Electron capture from hydrogen (n = 1) into Cr²³⁺ (n = 13)

An electron in ℝ³ has H = −½Δ − 24/r_A − 1/r_B in atomic units, with A and B fixed R apart. In ξ = (r_A+r_B)/R and η = (r_B−r_A)/R, the level 13qσ of CrH²⁴⁺ has axial angular momentum m = 0, no node in ξ and 12 nodes in η, and 14rσ has one more in η (the names are those of the united atom). How close do their energies E come for 15 ≤ R ≤ 22?

Bounds are rounded outwards (lower ones down, upper ones up). Percentages and the tables' bounds on the gap come from the printed numbers.

A's n = 13 parabolic state with n₁ = 0, n₂ = 12 has E ≈ −288/169 − 1/R − 39/(4R²) − 4901/(48R³), and B's n = 1 state with n₂ = 0 has E ≈ −1/2 − 24/R. To order 1/R these uncertified curves meet at 23/(407/338) = 19.1, and with all their terms at 18.4. Their combinations have 12 + 0 = 12 or 13 nodes in η.

With E = −2p²/R², 2r_Ar_B(H−E) is the sum of X = −∂(ξ²−1)∂ + p²(ξ²−1) − 25Rξ on ξ > 1 and Y = −∂(1−η²)∂ + p²(1−η²) − 23Rη on |η| < 1. Both levels use X's lowest eigenvalue α, with Y's 13th or 14th β. Those never coincide, so 13qσ and 14rσ can't cross. As α + β grows with p and vanishes at a level, the level is above a trial energy exactly when α + β > 0 there. On Laguerre and Legendre series, X and Y are diagonal plus a sum of squares. Dropping the squares beyond a cut gives exact floors under α and β, and zeroing the coefficients beyond it gives ceilings.
At R = 18.3 and p = 17.5, 13qσ has α ≤ −437.7 and β ≤ 436.5, so α + β ≤ −1.2, and 14rσ has α ≥ −437.8 and β ≥ 438.7, so α + β ≥ 0.9. In Y, 306.3(1−η²) − 420.9η crests at η = −0.69 with the value 450.9, 14.5 above 13qσ's β ≈ 436.4, so the electron has to tunnel from B to A.

At 18.3, cuts at N Laguerre and L Legendre terms give:
N | L | 13qσ | 14rσ | apart by at least | time
3 | 21 | [−7.74, −1.64] | [−6.64, −1.43] | overlap | 20 ms
3 | 24 | [−4.26, −1.81] | [−3.36, −1.61] | overlap | 30 ms
3 | 27 | [−2.49, −1.82] | [−2.12, −1.74] | overlap | 30 ms
3 | 30 | [−1.913, −1.835] | [−1.896, −1.803] | overlap | 30 ms
4 | 33 | [−1.8445, −1.8426] | [−1.8140, −1.8122] | 0.0286 | 30 ms
5 | 36 | [−1.8430, −1.8429] | [−1.8126, −1.8124] | 0.0303 | 30 ms

From 15 to 22 the two trade places. The last column has each one's probability (uncertified) of being on B's side of the crest in Y's potential.
R | 13qσ | 14rσ | gap ≤ | on B
15 | [−2.11, −2.10] | [−1.87, −1.86] | 0.25 | 0.67, 0.14
17 | [−1.935, −1.934] | [−1.845, −1.844] | 0.091 | 0.82, 0.15
18 | [−1.860, −1.859] | [−1.824, −1.823] | 0.037 | 0.59, 0.38
18.3 | [−1.84297, −1.84296] | [−1.81250, −1.81249] | 0.0305 | 0.35, 0.61
18.8 | [−1.827, −1.826] | [−1.786, −1.785] | 0.042 | 0.07, 0.89
20 | [−1.809, −1.808] | [−1.710, −1.709] | 0.10 | <0.01, 0.96
22 | [−1.79, −1.78] | [−1.60, −1.59] | 0.20 | <0.01, 0.95

A table says nothing between its rows, but the product RE falls as R grows, by the virial theorem. So on a stretch [x, y] the gap is at least (y × 14rσ's floor at y − x × 13qσ's ceiling at x)/y. For instance,
on [20.2, 22], (20.2×1.8 − 22×1.6)/22 ≥ 0.0527;
on [19.3, 20.2], (19.3×1.817 − 20.2×1.698)/20.2 ≥ 0.0380;
on [18.86, 19.3], (18.86×1.825 − 19.3×1.754)/19.3 ≥ 0.0293;
on [18.44, 18.61], (18.44×1.837 − 18.61×1.797)/18.61 ≥ 0.0232;
on [18.3, 18.44], (18.3×1.842 − 18.44×1.806)/18.44 ≥ 0.0220;
on [18.15, 18.3], (18.15×1.85 − 18.3×1.813)/18.3 ≥ 0.0218;
on [17.95, 18.15], (17.95×1.862 − 18.15×1.819)/18.15 ≥ 0.0224;
on [16.75, 17.59], (16.75×1.955 − 17.59×1.834)/17.59 ≥ 0.0276;
on [15, 16.75], (15×2.101 − 16.75×1.849)/16.75 ≥ 0.0324.
11 stretches prove a gap of at least 0.0200, 22 stretches (0.8 s) prove 0.0280, and 48 stretches (1.8 s) prove 0.0300. So the least gap is in [0.0300, 0.0305], which fixes it to 1.7%; its top end is 6.1% of hydrogen's n = 1 binding energy.

The slopes of the two series differ by 23/R² − 19.5/R³ − 306/R⁴ = 0.0628 at R = 18.3. With that, Landau–Zener theory (no bound) gives even odds of capture in one passage at the radial speed π(0.0305)²/(2 ln 2 × 0.0628) = 0.034.